Free energy of the three-level solid-on-solid model on the honeycomb lattice

The infinite honeycomb lattice has sites A and B in each cell (x,y). The bonds are A–B, A–B(−1,0), A–B(0,−1) and their translates, where a bare letter means cell 0. Each site has a height h = 0 to 2, with steps gᵢⱼ = |hᵢ − hⱼ|, and eᵢ is 1 at either wall (h = 0 or 2) and 0 between them. The Boltzmann weight has a factor (1/2)^gᵢⱼ for each bond and (3/2)^eᵢ for each site. Z sums these weights on a box of N sites with free boundaries. Bound p = lim (ln Z)/N, which is −βf per site.

Bounds are rounded outwards (lower ones down, upper ones up). Gaps and percentages come from the printed numbers.

Give the states 0, 1, 2 independent probabilities (29/35, 1/7, 1/35) on every site. By Gibbs–Bogoliubov, p is at least any state's entropy plus its mean log weight, here 0.5354 + 0.5094 ln(1/2) + (6/7) ln(3/2), so p ≥ 0.5298.

Order the sites by y, then x, then letter, and write the weight as a product of one factor W per site, which depends on that site and on a few earlier ones, its shield. Summing over the last site turns its W into a number R(shield), and so on backwards, so each site multiplies Z by between min R and max R. Moving a positive factor from some sites in one W to their translates in another leaves p unchanged, and can make R more even. Each site is numbered 0, and its shield 1, 2, … is the first k of its list, but always includes those before the semicolon, with which it interacts.
A: B(−1,0), B(0,−1); B(1,−1), B(2,−1), B(3,−1), B(−2,0), B(4,−1)
B: A; B(1,−1), B(−1,0), B(2,−1), B(3,−1), B(−2,0), B(4,−1)
Shield states are listed up to reflecting the heights.

With nothing moved, only the sites that interact with site 0 matter.
A: W = (1/2)^(g₀₁ + g₀₂) · (3/2)^e₀, so R(00) = 3/2 + 1/4 + 3/32 = 59/32, R(01) = R(10) = 3/4 + 1/2 + 3/16 = 23/16, R(02) = 2×3/8 + 1/4 = 1, R(11) = 2×3/8 + 1 = 7/4.
B: W = (1/2)^g₀₁ · (3/2)^e₀, so R(0) = 3/2 + 1/2 + 3/8 = 19/8, R(1) = 2×3/4 + 1 = 5/2.
Hence 1 × 19/8 ≤ e^(2p) ≤ 59/32 × 5/2, and 0.432 ≤ p ≤ 0.765.

At k = 1, move factors from 1 of B to 0 of A.
A: W = (1/2)^(g₀₁ + g₀₂) · (3/2)^e₀ · (11/12)^e₀, so R(00) = 11/8 + 1/4 + 11/128 = 219/128, R(01) = R(10) = 11/16 + 1/2 + 11/64 = 87/64, R(02) = 2×11/32 + 1/4 = 15/16, R(11) = 2×11/32 + 1 = 27/16.
B: W = (1/2)^g₀₁ · (3/2)^e₀ · (12/11)^e₁, so R(0) = 18/11 + 6/11 + 9/22 = 57/22, R(1) = 2×3/4 + 1 = 5/2.
Hence 15/16 × 5/2 ≤ e^(2p) ≤ 219/128 × 57/22, and 0.425 ≤ p ≤ 0.745.

At k = 2, move factors from 1 of A to 0 of B; 2 of A to 0 of B; 1 of B to 0 of A and 1,2 of A to 0,2 of B.
A: W = (1/2)^(g₀₁ + g₀₂) · (3/2)^e₀ · (17/16)^(e₁ + e₂) · (5/6)^e₀ · (9/7)^g₁₂, so R(00) = 1.4111 + 0.2822 + 0.0882 ≈ 1.782, R(01) = R(10) = 0.854 + 0.683 + 0.213 = 1.750, R(02) = 2×0.583 + 0.467 = 1.633, R(11) = 2×0.3125 + 1 = 1.625.
B: W = (1/2)^g₀₁ · (3/2)^e₀ · (16/17)^(2e₀) · (6/5)^e₁ · (7/9)^g₀₂, so R(00) = 1.594 + 0.467 + 0.241 = 2.302, R(01) = 1.240 + 0.600 + 0.310 = 2.150, R(02) = 0.9646 + 0.4667 + 0.3986 ≈ 1.830, R(10) = 0.664 + 0.778 + 0.402 = 1.844, R(11) = 2×0.5167 + 1 ≈ 2.033.
Hence, rounding outwards, 1.625 × 1.829 ≤ e^(2p) ≤ 1.782 × 2.303, and 0.544 ≤ p ≤ 0.706.

At k = 3, move factors from 1 of B to 0 of A; 2 of B to 0 of B; 1,2 of A to 0,2 of B and 1,2 of B to 0,3 of A.
A: W = (1/2)^(g₀₁ + g₀₂) · (3/2)^e₀ · (23/24)^e₀ · (13/10)^g₁₂ · (9/10)^g₀₃, so R(000) = 1.4375 + 0.2250 + 0.0728 ≈ 1.735, R(001) = 1.625, R(002) = 1.164 + 0.225 + 0.090 = 1.479, R(010) = R(100) = 1.709, R(011) = R(101) = 1.701, R(012) = R(102) = 1.575, R(020) = R(022) = 1.480, R(021) = 1.516, R(110) = 1.550, R(111) = 1.647.
B: W = (1/2)^g₀₁ · (3/2)^e₀ · (24/23)^e₁ · (35/36)^(e₀ − e₂) · (10/13)^g₀₂ · (10/9)^g₁₂, so R(000) = R(001) = R(002) = 1.565 + 0.413 + 0.232 = 2.210, R(010) = R(011) = R(012) = 1.3006317 + 0.5797101 + 0.3251579 ≈ 2.205, R(020) = R(021) = R(022) = 1.143 + 0.510 + 0.483 = 2.136, R(100) = R(101) = R(102) = 0.8333 + 0.8791 + 0.4931 ≈ 2.206, R(110) = R(111) = 2×0.561 + 1 = 2.122.
Hence, rounding outwards, 1.479 × 2.121 ≤ e^(2p) ≤ 1.736 × 2.210, and 0.571 ≤ p ≤ 0.673.

Next, arbitrary moved factors are optimized for each side separately, the lower one by a local search. The upper bound is then the Markov entropy decomposition, which replaces the entropy per site by that of a site given its shield. Gaps are relative to Δ = p − 0.4447, the gain over uniformly random states, which is 0.187 at the midpoint of the best bounds.
k | shield states | p ≥ | p ≤ | gap/Δ | time
1 | 7 | 0.575 | 0.739 | 88% | 0.1 s
2 | 10 | 0.595 | 0.677 | 44% | 0.1 s
3 | 28 | 0.610 | 0.654 | 24% | 0.1 s
4 | 82 | 0.625 | 0.638 | 7.0% | 0.2 s
5 | 244 | 0.6268 | 0.6367 | 5.3% | 0.4 s
6 | 730 | 0.6298 | 0.6336 | 2.0% | 2 s
7 | 2,188 | 0.6303 | 0.6331 | 1.5% | 35 s

Adding B(2,−1) for A and B(2,−1) for B at k = 4 divides the gap by 3.4, while adding B(3,−1) for A and B(3,−1) for B at k = 5 removes 24% of it. The Bethe approximation, 0.6265, lies 2.0% of Δ below the best lower bound. At k = 5, the upper bound is 0.765 with nothing moved, 0.7382 with one-site factors, 0.6372 with pairs and 0.6367 with triples, as with all factors.

The local distribution that attains the k = 7 upper bound has, uncertified, ⟨gᵢⱼ⟩ = 0.510 and ⟨eᵢ⟩ = 0.718, against 0.340 and 0.857 in the product state. With the weight (3/2)^(eᵢ) changed to w^(eᵢ), w = 5/4 gives p ≤ 0.5102 and w = 9/5 gives p ≤ 0.7708. As p is convex in ln w, with slope ⟨eᵢ⟩, chords to p ≥ 0.6303 prove 0.65 ≤ ⟨eᵢ⟩ ≤ 0.78, averaged over sites.